A lower bound worked in full for the cyclobutenyl radical (C₄H₅) with C2–H2 at 1.3 Å, (3e, 3o)

The model geometry is C2v, with these bond lengths in Å: C1–C2, C2–C3 1.39; C1–C4, C3–C4 1.52; C1–H1, C3–H3 1.07; C2–H2 1.08; C4–H4, C4–H5 1.09. Angles: C3–C4–C1 84°, H4–C4–C1 116°, H1–C1–C4 133°. Dihedrals: C3–C4–C1–C2 0°, H4–C4–C1–C2 about 116°, H1–C1–C4–C3 180°, H2–C2–C1–C4 180°. From there C2–H2 is set to 1.3 Å, the pieces moving rigidly. H is the Coulomb Hamiltonian of 3 electrons in the 3 natural orbitals of a ²A₂ CASSCF/6-31G solution, with 13 inner orbitals (7 a₁, 2 b₁, 4 b₂) kept full.

Orbitals (C2v labels; main atomic weights):
1 (a₁): σ(C2–H2); H2 1s 46%, C2 2p 40%
2 (a₂): nonbonding; C1/C3 2p 98%
3 (a₁): σ*(C2–H2); H2 1s 53%, C2 2p 28%

With E_pq = Σ_σ a†_pσ a_qσ, and leaving out the constant energy of the nuclei and inner orbitals, H = Σ h_pq E_pq + ½ Σ (pq|rs)(E_pq E_rs − δ_qr E_ps). The integrals below, rounded to whole millihartrees (mEh), define this finite model, whose lower bounds say nothing about the continuum. Those not related to them by permutation symmetry are zero.
h₁₁ = −1422, h₂₂ = −768, h₃₃ = −808, h₁₃ = 45
(11|11) = 608, (22|22) = 394, (33|33) = 647, (11|22) = 244, (11|33) = 607, (22|33) = 247
(12|12) = 1, (13|13) = 170
(11|13) = 3, (12|23) = −1, (13|22) = −48, (13|33) = 10

Enclose its lowest doublet energy E by a trial state and a certificate short enough to check.

Energy bounds are rounded outwards (lower ones down, upper ones up), and floors on eigenvalues and the certificate's constant are rounded down. Gaps come from the printed energies.

The determinant Φ with occupations |210⟩ has E₀ = 2h₁₁ + h₂₂ + (11|11) + 2(11|22) − (12|12) = −2517. These orthogonal functions have its spin:
E₃₁²Φ/2, with coupling to Φ (13|13) = 170, lies −2h₁₁ + 2h₃₃ − (11|11) + (33|33) − 2(11|22) + 2(22|33) + (12|12) = 1274 above it
On Φ and these, H − E₀ has the lower triangle [0; 170, 1274]. The coefficients 1, −0.13 give E ≤ −2517 − 22.6694/1.0169 ≤ −2539.29. Full CI, which is numerically exact, gives E ≤ −2539.298, so the correlation energy E₀ − E is 22.298 mEh.

On 3 electrons, H is a sum over pairs of K = (h + h′)/2 + v, where h and h′ act on the pair's two electrons and v is their repulsion. A doublet has on average 1.5 singlet and 1.5 triplet pairs. Each costs at least K's lowest eigenvalue for its spin (the D condition). The normalized pair 11 has 2×(−1422)/2 + 608 = −814.0, and 12 has (−1422 − 768)/2 + 244 ± 1. Here are K's blocks, as rounded lower triangles, each with a floor on its eigenvalues that was proved by exact elimination.
Singlet 11, 13, 22, 33: [−814.0; 36.1, −338.0; 1.0, −1.4, −374.0; 170.0, 46.0, 0, −161.0] ≥ −856.8
Singlet 12, 23: [−850.0; −26.5, −541.0] ≥ −852.3
Triplet 12, 23: [−852.0; 24.5, −541.0] ≥ −854.0
Triplet 13: −678.0
So E ≥ −1.5×856.8 − 1.5×854.0 = −2566.2, a gap of 121% of the correlation energy.

Holes give the Q condition. The full shell has the Fock elements F₁₁ = −1422 + 608 + 2×244 − 1 + 2×607 − 170 = 717, F₂₂ = −768 + 394 + 2×244 − 1 + 2×247 = 607, F₃₃ = −808 + 647 + 2×607 − 170 + 2×247 = 1377 and F₁₃ = −37, and the energy tr(h + F) = −297. Its 3 holes have −F for h and the same repulsion, and form 1.5 singlet and 1.5 triplet pairs.
Singlet 11, 13, 22, 33: [−109.0; 30.4, −270.0; 1.0, −1.4, −213.0; 170.0, 40.3, 0, −730.0] ≥ −775.5
Singlet 12, 23: [−417.0; −30.5, −745.0] ≥ −747.9
Triplet 12, 23: [−419.0; 28.5, −745.0] ≥ −747.5
Triplet 13: −610.0
So E ≥ −297 − 1.5×775.5 − 1.5×747.5 = −2581.5, a gap of 189%.

Subtracting squares first does better. Let γ_pq = ⟨E_pq⟩ and Γ_pq,rs = Σ_στ ⟨a†_pσ a†_qτ a_sτ a_rσ⟩ = Γ_qp,sr = Γ_rs,pq in a real state, so that ⟨H⟩ = Σ h_pq γ_pq + ½ Σ (pr|qs) Γ_pq,rs. ‖B‖² is ⟨B†B⟩ summed over any spin components, and σ_pq = a†_p σ a_q with Pauli's matrices.
s₁ = ‖σ₁₃ − 0.13σ₃₁‖² = 0.0507γ₁₁ + 3γ₃₃ − 2.0338Γ₁₃,₁₃ − 1.0169Γ₁₃,₃₁ + 0.78Γ₁₁,₃₃
s₂ = ‖E₂₂ − 0.76E₁₃ − 0.1E₃₁ − 1‖² = 1 + 0.01γ₁₁ − γ₂₂ + 0.5776γ₃₃ + 1.72γ₁₃ + 0.5876Γ₁₃,₃₁ + Γ₂₂,₂₂ + 0.152Γ₁₁,₃₃ − 1.72Γ₁₂,₃₂
s₃ = ‖E₁₃ + 0.38E₂₂ + 0.13E₃₁ − 0.39‖² = 0.1521 + 0.0169γ₁₁ − 0.152γ₂₂ + γ₃₃ − 0.8814γ₁₃ + 1.0169Γ₁₃,₃₁ + 0.1444Γ₂₂,₂₂ + 0.26Γ₁₁,₃₃ + 0.8588Γ₁₂,₃₂

In ⟨H⟩ − 195.1s₁ − 58.9s₂ − 1.1s₃, these coefficients change:
constant: −58.9 − 0.1521×1.1 ≥ −59.07
γ₁₁: −1422 − 0.0507×195.1 − 0.01×58.9 − 0.0169×1.1 ≈ −1432.5
γ₂₂: −768 + 58.9 + 0.152×1.1 ≈ −708.93
γ₃₃: −808 − 3×195.1 − 0.5776×58.9 − 1.1 ≈ −1428.42
γ₁₃: 90 − 1.72×58.9 + 0.8814×1.1 ≈ −10.34
Γ₁₃,₁₃: 607 + 2.0338×195.1 ≈ 1003.79
Γ₁₃,₃₁: 170 + 1.0169×195.1 − 0.5876×58.9 − 1.0169×1.1 ≈ 332.67
Γ₂₂,₂₂: 197 − 58.9 − 0.1444×1.1 ≈ 137.94
Γ₁₁,₃₃: 170 − 0.78×195.1 − 0.152×58.9 − 0.26×1.1 ≈ 8.58
Γ₁₂,₃₂: −96 + 1.72×58.9 − 0.8588×1.1 ≈ 4.36
Sharing each, unrounded, among its equal moments gives new integrals, and a new K.
Singlet 11, 13, 22, 33: [−824.50; 0.59, −94.00; 1.00, −1.41, −433.05; 8.58, 10.49, 0, −781.42] ≥ −826.16
Singlet 12, 23: [−825.72; −1.40, −821.68] ≥ −826.16
Triplet 12, 23: [−827.72; −0.60, −821.68] ≥ −827.78
Triplet 13: at least −759.34
So E ≥ −59.07 − 1.5×826.16 − 1.5×827.78 = −2539.98, a gap of 3.1%, and with the short trial state −2539.98 ≤ E ≤ −2539.29.

What each square buys, with the weights optimized afresh each time:
square | E ≥ with those up to it | E ≥ with all but it
s₁ | −2562.0 | −2566.0
s₂ | −2540.0 | −2562.0
s₃ | −2540.0 | −2540.0

A semidefinite program over all squares of aa, a†a† and a†a (DQG) certifies −2539.301 (a gap of 0.013%, in 0.02 s). Adding T1 and T2′, the sums of two squares of cubic operators whose three-electron terms cancel, gives −2539.299 (exact but for rounding).